Onsager's bound for Np⁵⁰⁺

In atomic units and in the continuum, 43 electrons around a fixed charge 93 have H = Σ (pᵢ²/2 − 93/rᵢ) + Σ 1/rᵢⱼ, with 903 pairs. Bound the lowest energy E.

Final and intermediate bounds are rounded outwards (lower ones down, upper ones up), with their coefficients rounded in the safe direction. Gaps and percentages come from the printed numbers.

1. Bare shells. The repulsion is positive and can be dropped. The levels −8649/(2n²), with 2n² places each, fill as 2, 8, 18, 15, so E ≥ −(8649/2)·(2 + 8/4 + 18/9 + 15/16) = −960039/32 ≥ −30010.

2. Screened shells. Let v = δ/(e^(δr) − 1). Lowering the centrifugal 1/r² to v² + δv makes −93v solvable (Eckart), with levels −(93/n − nδ/2)²/2 for all ℓ < n. Once n²δ ≥ 186 a level counts as 0, which is higher. Their filled sum is at least
S = −(93 − δ/2)² − 4(93/2 − δ)² − 9(31 − 3δ/2)² − (15/2)(93/4 − 2δ)² = −960039/32 + 3999δ/2 − 109δ²/2.
A cloud with potential Q(1/r − v) turns p²/2 − 93/r into Q/93 of the screened operator plus 1 − Q/93 of the bare one, and each is filled separately.

3. One kernel for everything. The kernel w = 1/r − v has a positive Fourier transform (Mathieu's inequality), and w(0) = δ/2. So the w-energy of 43 unit charges and a central −Q, self-energies included, isn't negative: Σ 1/rᵢⱼ ≥ QΣ w(rᵢ) − (43 + Q²)δ/4. Here and below, the rows show the best Q from a scan of integers, and a few others.
Q = 21: E ≥ (7/31)S − (24/31)·30010 − (43/4 + 441/4)δ ≥ −30010 + 330.5δ − 12.31δ², at least −27800 for δ = 13.
Q = 29: E ≥ (29/93)S − (64/93)·30010 − (43/4 + 841/4)δ ≥ −30010 + 402.5δ − 17.00δ², at least −27630 for δ = 12.
Q = 43: E ≥ (43/93)S − (50/93)·30010 − (43/4 + 1849/4)δ ≥ −30010 + 451.5δ − 25.20δ², at least −27990 for δ = 9.

4. Onsager's inequality. The kernel (1 − e^(−μr))/r < 1/r is positive definite, and completing its square about a potential u(r)/r with u(0) = 0 gives Σ 1/rᵢⱼ ≥ Σ u(rᵢ)/rᵢ − ½∫(u′² + u″²/μ²)dr − 43μ/2. For u = Q(1 − rv) the integral term is Q²(δ + δ³/(5μ²))(15 − π²)/36, and (15 − π²)/36 < 1/7. The best μ/δ is near (4Q²/1505)^(1/3).
Q = 21, μ = 1.1δ: E ≥ (7/31)S − (24/31)·30010 − (441/7 + 441/(35·1.1²) + 43·1.1/2)δ ≥ −30010 + 354.4δ − 12.31δ², at least −27470 for δ = 14.
Q = 32, μ = 1.4δ: E ≥ (32/93)S − (61/93)·30010 − (1024/7 + 1024/(35·1.4²) + 43·1.4/2)δ ≥ −30010 + 496.6δ − 18.76δ², at least −26730 for δ = 13.
Q = 43, μ = 1.7δ: E ≥ (43/93)S − (50/93)·30010 − (1849/7 + 1849/(35·1.7²) + 43·1.7/2)δ ≥ −30010 + 605.5δ − 25.20δ², at least −26380 for δ = 12.
Q = 50, μ = 1.9δ: E ≥ (50/93)S − (43/93)·30010 − (2500/7 + 2500/(35·1.9²) + 43·1.9/2)δ ≥ −30010 + 657.2δ − 29.31δ², at least −26330 for δ = 11.

5. A trial state. For this bound, take the filling 1s² 2p⁶ 2s² 3d¹⁰ 3s² 3p⁶ 4f¹⁴ 4s¹, which needn't be the atom's own. Average over determinants and drop exchange. By Newton's theorem each pair repels by at most ⟨1/r⟩ of its later member, so each subshell sees a point charge Z* and can be hydrogenic. Within a nodeless one there is a further factor 1 − C(4n, 2n)/16ⁿ, at most 5/8 for 1s, 0.73 for 2p, 0.78 for 3d and 0.81 for 4f. Some combination of hydrogenic 1s, 2s, 3s and 4s is orthogonal to the 1s, 2s and 3s already chosen, and serves as 4s with energy at most −Z*²/32; likewise for 2s, 3s and 3p.
1s²: Z* = 93 − 5/16 = 92.6875, energy −2·92.6875²/2 ≤ −8590
2p⁶: Z* = 93 − 2 − 2.5·0.73 = 89.175, energy −6·89.175²/8 ≤ −5964
2s²: Z* = 93 − 8 − 0.5 = 84.5, energy −2·84.5²/8 ≤ −1785
3d¹⁰: Z* = 93 − 10 − 4.5·0.78 = 79.49, energy −10·79.49²/18 ≤ −3510
3s²: Z* = 93 − 20 − 0.5 = 72.5, energy −2·72.5²/18 ≤ −584
3p⁶: Z* = 93 − 22 − 2.5 = 68.5, energy −6·68.5²/18 ≤ −1564
4f¹⁴: Z* = 93 − 28 − 6.5·0.81 = 59.735, energy −14·59.735²/32 ≤ −1561
4s¹: Z* = 93 − 42 = 51, energy −51²/32 ≤ −81
The sum is −23639, and rounding up, E ≤ −23630.

Result: −26330 ≤ E ≤ −23630. Relative to the trial state's total binding, 23630, the gaps are 27.0% (no repulsion), 16.9% (Onsager, one kernel) and 11.4% (Onsager). Screening with Q = 50 closes 57.7% of the first gap.

Uncertified slack: at Q = 50 and δ = 11 the true one-particle levels are 1s² −4058, 2s² −838, 2p⁶ −833, 3s² −277, 3p⁶ −272, 3d¹⁰ −262, 4s² −114, 4p⁶ −111, 4d⁷ −103. They sum to about −21211, against (50/93)S − (43/93)·30010 ≈ −21726, so step 2 loses 515. A numerical mean field with exchange gives −24583, which is 953 below the trial bound. That leaves 1232 of the gap 2700 to Onsager's step and that estimate's own error.

Second case. Onsager's bound for Rf⁶¹⁺. 43 electrons around a fixed charge 104 have H = Σ (pᵢ²/2 − 104/rᵢ) + Σ 1/rᵢⱼ, with 903 pairs.

1. Bare shells. The levels −5408/n², with 2n² places each, fill as 2, 8, 18, 15, so E ≥ −5408·(2 + 8/4 + 18/9 + 15/16) ≥ −37520.

2. Screened shells. Their filled sum is at least
S = −(104 − δ/2)² − 4(52 − δ)² − 9(104/3 − 3δ/2)² − (15/2)(26 − 2δ)² = −37518 + 2236δ − 109δ²/2.

3. Onsager's inequality. The kernel (1 − e^(−μr))/r < 1/r is positive definite, and completing its square about a potential u(r)/r with u(0) = 0 gives Σ 1/rᵢⱼ ≥ Σ u(rᵢ)/rᵢ − ½∫(u′² + u″²/μ²)dr − 43μ/2. The best μ/δ is near (4Q²/1505)^(1/3).
Q = 21, μ = 1.1δ: E ≥ (21/104)S − (83/104)·37520 − (441/7 + 441/(35·1.1²) + 43·1.1/2)δ ≥ −37520 + 354.4δ − 11.01δ², at least −34670 for δ = 16.
Q = 32, μ = 1.4δ: E ≥ (4/13)S − (9/13)·37520 − (1024/7 + 1024/(35·1.4²) + 43·1.4/2)δ ≥ −37520 + 496.6δ − 16.77δ², at least −33850 for δ = 15.
Q = 43, μ = 1.7δ: E ≥ (43/104)S − (61/104)·37520 − (1849/7 + 1849/(35·1.7²) + 43·1.7/2)δ ≥ −37520 + 605.5δ − 22.54δ², at least −33460 for δ = 13.
Q = 49, μ = 1.9δ: E ≥ (49/104)S − (55/104)·37520 − (2401/7 + 2401/(35·1.9²) + 43·1.9/2)δ ≥ −37520 + 650.6δ − 25.68δ², at least −33410 for δ = 13.

4. A trial state.
1s²: Z* = 104 − 5/16 = 103.6875, energy −2·103.6875²/2 ≤ −10751
2p⁶: Z* = 104 − 2 − 2.5·0.73 = 100.175, energy −6·100.175²/8 ≤ −7526
2s²: Z* = 104 − 8 − 0.5 = 95.5, energy −2·95.5²/8 ≤ −2280
3d¹⁰: Z* = 104 − 10 − 4.5·0.78 = 90.49, energy −10·90.49²/18 ≤ −4549
3s²: Z* = 104 − 20 − 0.5 = 83.5, energy −2·83.5²/18 ≤ −774
3p⁶: Z* = 104 − 22 − 2.5 = 79.5, energy −6·79.5²/18 ≤ −2106
4f¹⁴: Z* = 104 − 28 − 6.5·0.81 = 70.735, energy −14·70.735²/32 ≤ −2189
4s¹: Z* = 104 − 42 = 62, energy −62²/32 ≤ −120
The sum is −30295, and rounding up, E ≤ −30290.

Result: −33410 ≤ E ≤ −30290. Relative to the trial state's total binding, 30290, the gaps are 23.9% (no repulsion) and 10.3% (Onsager). Screening with Q = 49 closes 56.8% of the first gap.

Uncertified slack: at Q = 49 and δ = 13 the true one-particle levels are 1s² −5099, 2s² −1073, 2p⁶ −1067, 3s² −369, 3p⁶ −363, 3d¹⁰ −351, 4s² −162, 4p⁶ −158, 4d⁷ −149. They sum to about −27487, against (49/104)S − (55/104)·37520 ≈ −28163, so step 2 loses 676. A numerical mean field with exchange gives −31397, which is 1107 below the trial bound. That leaves 1337 of the gap 3120 to Onsager's step and that estimate's own error.